Frustrating spins 1/2 on a 9-site fragment of the triangular lattice

All 9 sites have spin s = 1/2. H = Σ J Sᵢ·Sⱼ over 16 bonds:
J = 1 on 1–2, 1–3, 2–5, 3–5, 4–5, 5–6, 5–7, 5–8, 7–9, 8–9
J = x on 2–3, 2–4, 3–6, 4–7, 6–8, 7–8
As x rises from 0, bound the first point x* at which the ground state's total spin changes.

Bounds are rounded outwards (lower ones down, upper ones up), and the intercepts and slopes of the states' lines are rounded up. Percentages come from the printed bounds.

Write H = A + xB. For x ≤ 0, Lieb–Mattis applies to the sublattices {1,5,9} and {2,3,4,6,7,8}, of spins 3×1/2 = 3/2 and 6×1/2 = 3, so S = 3/2. Let E be the lowest energy with S = 3/2, and F that of the other 4 sectors. Certified diagonalization (<0.1 s) gives, at x = 0:
S | multiplets | energy ≥ | slope ⟨B⟩ ≤
1/2 | 42 | −3.382 | 0.501
3/2 | 48 | −3.827 | 1.298
5/2 | 27 | −2.548 | 1.391
7/2 | 8 | −1.082 | 1.497
9/2 | 1 | 2.499 | 1.501

Split B into solvable pieces, with S(…) summing spins:
  0.5 S₂·S(3,4) ≥ −0.5×(1/2)×(1 + 1) = −0.5; likewise S₃·S(2,6), S₇·S(4,8) and S₈·S(6,7)
  0.5 S₄·S(2,7) ≥ −0.5×(1/2)×(1 + 1) = −0.5; likewise S₆·S(3,8)
Pairs in several pieces get their full J: 2×0.5 = 1 on 2–3, 2–4 (and pairs equivalent by symmetry). So B ≥ −4×0.5 − 2×0.5 = −3. By Weyl, F ≥ −3.382 − 3x while E's state at x = 0 gives E ≤ −3.826 + 1.298x, so x* ≥ 0.444/4.298 ≥ 0.103.

E and F are concave, so they lie above their chords and below their states' lines ⟨A⟩ + x⟨B⟩. The spin holds while one of E's lines is under F's chords, and has changed once one of F's lines is under E's chords. A coarse scan first finds the spin changed at x = 0.5, so start there.
x = 0.5: E ≥ −3.22 with line −3.762 + 1.087x, and F ≥ −3.451 (S = 1/2) with line −3.111 − 0.677x.
  −3.762 + 1.087x minus F's chord is −0.38 at 0 and 0.2325 at 0.5, so x* ≥ 0.5×0.38/0.6125 ≥ 0.310.
  −3.111 − 0.677x minus E's chord is 0.716 at 0 and −0.2295 at 0.5, so x* ≤ 0.5×0.716/0.9455 ≤ 0.379.
x = 0.35: E ≥ −3.391 with line −3.803 + 1.182x, and F ≥ −3.371 (S = 1/2) with line −3.225 − 0.413x.
  [0, 0.35] is safe: at worst, at 0.35, −3.389 < −3.371.
  −3.803 + 1.182x minus F's chord is −0.0183 at 0.35 and 0.239 at 0.5, so x* ≥ 0.35 + 0.15×0.0183/0.2573 ≥ 0.3606.
  −3.225 − 0.413x minus E's chord is 0.02145 at 0.35 and −0.2115 at 0.5, so x* ≤ 0.35 + 0.15×0.02145/0.23295 ≤ 0.3639.
x = 0.365: E ≥ −3.3729 with line −3.8012 + 1.1739x, and F ≥ −3.3765 (S = 1/2) with line −3.2177 − 0.4347x.
  −3.8012 + 1.1739x minus F's chord is −0.019335 at 0.35 and 0.0037735 at 0.365, so x* ≥ 0.35 + 0.015×0.019335/0.0231085 ≥ 0.3625.
  −3.2177 − 0.4347x minus E's chord is 0.021155 at 0.35 and −0.0034655 at 0.365, so x* ≤ 0.35 + 0.015×0.021155/0.0246205 ≤ 0.3629.

So 0.3625 ≤ x* ≤ 0.3629. The width is 0.11% of the lower end, and Weyl's bound reached 28% of that end. To first order in x, S = 1/2 would cross at (−3.382 + 3.827)/(1.298 − 0.501) ≈ 0.558. Classical spins start to cant near 0.333. Further diagonalization finds a ground state with S = 1/2 at x = 0.364, 0.5, 1, 1.5, 2, 3, 5 and 10.